Slowest relaxation of a stirred mixture of 4 species

N particles react by
2A ⇌ A + B, k = 3 forward, 1 back
A + C ⇌ 2C, k = 3 forward, 1 back
2B ⇌ C + D, k = 1 forward, 1 back
2B ⇌ 2D, k = 1 forward, 1 back
B + C ⇌ 2C, k = 1 forward, 1 back
at rates k·nn′/N, or k·n(n − 1)/N for like reactants. Bound the master equation's least nonzero decay rate Δ, over all compositions, as N → ∞.

All bounds are rounded outwards (lower ones down, upper ones up). The percentage width comes from the printed bounds.

Write dp/dt = −Hp/N. Detailed balance holds at A:B:C:D = 1:3:3:3, so H is similar to a sum of positive terms hᵢⱼ, one for each pair of particles. Two particles: H = [[6,−1], [−6,1]] on AA,AB; H = [[3,0,−2], [0,1,−2], [−3,−1,4]] on AC,BC,CC; H = [[4,−1,−2], [−2,1,0], [−2,0,2]] on BB,CD,DD; and H = 0 on any other pair. So a pair term has norm 7.

Upper bounds. The fractions obey a′ = −3a² + ab − 3ac + c², b′ = 3a² − ab − 4b² − bc + c² + 2cd + 2d², c′ = 3ac + b² + bc − 2c² − cd, d′ = 3b² − cd − 2d². Near an equilibrium, linear observables are eigenfunctions up to an error of order 1/√N, so each nonzero eigenvalue x of the linearized dynamics is at least Δ. Its matrix is minus the Jacobian. For example, by composition A:B:C:D,
1:3:3:3 has [[12,−1,−3,0], [−3,28,−9,−18], [−9,−9,9,3], [0,−18,3,15]]/10, x(100x³ − 640x² + 987x − 369) = 0, so Δ ≤ 0.5585.

Lower bounds. H² sums products of pair terms that coincide (≥ 0), share one particle (T) or are disjoint (R ≥ 0). If T + tR ≥ κH for n particles and some fixed t, averaging over the n-subsets of N particles gives T + tR(n − 3)/(N − 3) ≥ κH(N − 2)/(n − 2). For large N the left side is at most H², so Δ ≥ κ/(n − 2). For n = 3, κ is the least generalized eigenvalue away from the zero mode. On the classes of connected states on which H acts:
the 18 states connected to AAA: κ = −3.563
AAD,ABD: H = [[6,−1], [−6,1]], T = [[0,0], [0,0]], κ = 0
That proves nothing.

Lower bounds on Δ as n grows. Knabe's version uses only the n-particle gap ε and the pair term's norm, and the other columns are κ/(n − 2):
n | largest matrix | gap ε of H ≥ | Knabe (ε − 7)/(n − 2) | t = 0 | t = 1 | t = 100 | seconds
3 | 18 | 0.32 | none | fails (≈ −3.6) | fails (≈ −3.6) | fails (≈ −3.6) | 0.02
4 | 35 | 0.6656 | none | fails (≈ −1.8) | fails (≈ −1.6) | fails (≈ −1.0) | 0.02
5 | 56 | 1.359 | none | fails (≈ −1.1) | fails (≈ −0.65) | 0.457 | 0.02
7 | 120 | 2.689 | none | fails (≈ −0.52) | fails (≈ −0.027) | 0.529 | 0.05
10 | 286 | 4.418 | none | fails (≈ −0.19) | 0.217 | 0.543 | 0.3

So 0.543 ≤ Δ ≤ 0.5585, a width of 2.8% of the upper bound. A worst state (uncertified) at n = 10, t = 100 has mean composition 11:28:30:31%, against 10:30:30:30% for the best equilibrium above.